Moment hierarchy for the spin-1/2 Heisenberg model on the breathing pyrochlore lattice, J = (0.5, 1)

Spins 1/2 sit on the infinite breathing pyrochlore lattice. Its 3D cell has four sites (A1 to A4), and A2(0,0,1) is A2 shifted by (0,0,1) cells. Each cell's twelve bonds form two symmetry classes:
class 1, J₁ = 0.5: A1–A2, A1–A3, A1–A4, A2–A3, A2–A4, A3–A4 (making tetrahedra)
class 2, J₂ = 1: A1–A2(0,0,1), A1–A3(0,−1,0), A1–A4(−1,0,0), A2–A3(0,−1,−1), A2–A4(−1,0,−1), A3–A4(−1,1,0) (making tetrahedra)
H = Σ J Sᵢ·Sⱼ counts each bond once, with ħ = 1. Bound the ground-state energy per site, e.

Bounds and proved ranges are rounded outwards (lower ends down, upper ends up), and a tiny safety margin can shift even round values. Gaps and percentages come from the printed numbers.

Let c₁, c₂ be the means of ⟨S·S⟩ over each class. Then e = 0.75 c₁ + 1.5 c₂. Adding angular momenta shows 3c₂ ≥ −3/4 on a triangle (A1, A2(0,0,1), A4(−1,0,0)) and 3c₁ ≥ −3/4 on a triangle (A1, A2, A4). Multiplying by 0.5 and 0.25 and summing gives e ≥ −0.5625.

Any state bounds e from above. These repeat a unit along the given cell vectors, perhaps with commuting or disjoint gates on top, so that interval arithmetic can evaluate them on the infinite lattice.
optimized unit | repeated by | e ≤
four unentangled spins | (1,0,0) (0,1,0) (0,0,1) | −0.1875 + 10⁻⁶
four spins with 12 commuting gates exp(−iθSᶻSᶻ), one a bond, in local axes | (1,0,0) (0,1,0) (0,0,1) | −0.375 + 10⁻⁶
one 16-site cluster | (1,0,2) (1,0,0) (1,−2,0) | −0.3834
one 16-site cluster joined by four 4-site gates | (1,0,2) (1,0,0) (1,−2,0) | −0.3834

The matrix ⟨P†Q⟩ over any list of operators is positive semidefinite in every state. A ground state averaged over symmetries keeps its energy, so entries can be equated under translations and 24 point operations, and many vanish or coincide by spin symmetries and time reversal. Optimizing over the remaining entries, or moments, is a semidefinite program, whose dual certificate is verified in interval arithmetic. The list is centred on A1, with 1 included, and reach is the sum of an operator's sites' distances from the centre, in bonds. For example, with A1, A2, A2(0,0,1) as sites 0 to 2, the matrix's real part, summed over components, includes
P \ Q | S₀ | S₁ | S₂ | iS₀×S₁ | iS₀×S₂
S₀ | 3/4 | c₁ | c₂ | −c₁ | −c₂
S₁ | c₁ | 3/4 | ⟨S₁·S₂⟩ | c₁ | 0
S₂ | c₂ | ⟨S₁·S₂⟩ | 3/4 | 0 | c₂
iS₀×S₁ | −c₁ | c₁ | 0 | 3/8 − (1/2)c₁ | (1/2)⟨S₁·S₂⟩
iS₀×S₂ | −c₂ | 0 | c₂ | (1/2)⟨S₁·S₂⟩ | 3/8 − (1/2)c₂

rung | operators added (how many) | moments | e ≥ | relative gap to −0.3834 | uncertified c₁, c₂ | seconds
1 | Sᵢ to reach 1 (7) | 4 | −0.5626 | 47% | −0.25, −0.25 | <0.1
2 | Sᵢ to reach 3 (73) | 53 | −0.5626 | 47% | −0.25, −0.25 | <0.1
3 | Sᵢ·Sⱼ on bonds to reach 4 (48) | 127 | −0.4833 | 26% | −0.19, −0.23 | 0.1
4 | Sᵢ×Sⱼ on bonds to reach 5 (102) | 489 | −0.4407 | 15% | −0.14, −0.22 | 0.7
5 | rank-2 SᵢSⱼ on bonds to reach 4 (48) | 489 | −0.4407 | 15% | −0.14, −0.22 | 0.8
6 | products of spins two steps apart to reach 2 (81) | 1044 | −0.4387 | 14% | −0.14, −0.22 | 2
7 | three-spin products to reach 2 (60) | 1248 | −0.4191 | 9.3% | −0.12, −0.22 | 3
8 | Sᵢ·Sⱼ on bonds to reach 6 (168); rank-2 SᵢSⱼ on bonds to reach 5 (102); products of spins two steps apart to reach 3 (189); three-spin products to reach 5 (356) | 6678 | −0.4148 | 8.2% | −0.11, −0.22 | 120
Rank 2 is the symmetric traceless part of the tensor product, and pairs two steps apart get all three products. Three-spin products live on connected triples, as Sᵢ(Sⱼ·Sₖ) and Sᵢ·(Sⱼ×Sₖ).

Starting from rung 7's −0.4191, each group of operators is either dropped or extended by one shell, and the extensions' gains were used to choose rung 8:
operators | e ≥ if dropped | next reach (how many) | moments | e ≥ if extended
Sᵢ | −0.4324 | 4 (151) | 1783 | −0.4191
Sᵢ·Sⱼ on bonds | −0.4192 | 5 (102) | 1491 | −0.4191
Sᵢ×Sⱼ on bonds | −0.4394 | 6 (168) | 1704 | −0.4191
rank-2 SᵢSⱼ on bonds | −0.4191 | 5 (102) | 1491 | −0.4191
products of spins two steps apart | −0.4192 | 3 (189) | 1996 | −0.4188
three-spin products | −0.4387 | 3 (140) | 1485 | −0.4150
Dropping Sᵢ×Sⱼ on bonds costs most, 0.0203 or 57% of that rung's gap. Of the extensions that were run, that of three-spin products gains most, 0.0041 or 11% of that rung's gap. Adding Sᵢ·Sⱼ on bonds gained 0.0793 at first, but only 0.0001 of that is lost by dropping them now.

Rung 8 raises the −0.5625 worked out above to −0.4148, with a separate certificate that isn't printed. So −0.4148 ≤ e ≤ −0.3834, which is 0.1959 to 0.2273 below the unentangled state's −0.1875. Diagonalizing 20 sites with periods (1,0,2) (1,−1,−1) (0,2,1) gives an uncertified −0.4187, which the lower bound rules out for the infinite lattice. Minimizing and maximizing a mean under rung 7 and e ≤ −0.3834 bounds it too.
symmetry-averaged mean | rung 8, uncertified | best trial state | proved range
c₁ | −0.106 | −0.024 | −0.195 to −0.011
c₂ | −0.223 | −0.243 | −0.250 to −0.158
S·S on A1–A2(−1,0,0) (2 steps) | 0.027 | not run | −0.063 to 0.104
S·S on A1–A1(1,0,0) (2 steps) | 0.027 | not run | −0.122 to 0.194
S·S on A1–A1(1,−1,0) (3 steps) | −0.007 | not run | ≥ −0.198
S·S on A1–A2(1,−1,0) (3 steps) | −0.013 | not run | −0.164 to 0.159
S·S on A1–A1(1,1,1) (4 steps) | 0.010 | not run | not run

At other values of J₁, rung 7 and a state with commuting gates, its repeating unit and angles chosen afresh for each row, give these bounds, beside the rung's uncertified means:
J₁ | e ≥ | e ≤ | relative gap | c₁ | c₂ | S·S on A1–A2(−1,0,0)
−0.1 | −0.3768 | −0.3749 | 0.51% | 0.03 | −0.25 | −0.01
0.1 | −0.3766 | −0.3749 | 0.45% | −0.02 | −0.25 | 0.01
0.3 | −0.3904 | −0.3749 | 4.1% | −0.07 | −0.24 | 0.02
0.7 | −0.4590 | −0.3784 | 21% | −0.15 | −0.20 | 0.03
0.9 | −0.5067 | −0.4118 | 23% | −0.17 | −0.19 | 0.04
1.3 | −0.6171 | −0.5025 | 23% | −0.20 | −0.16 | 0.04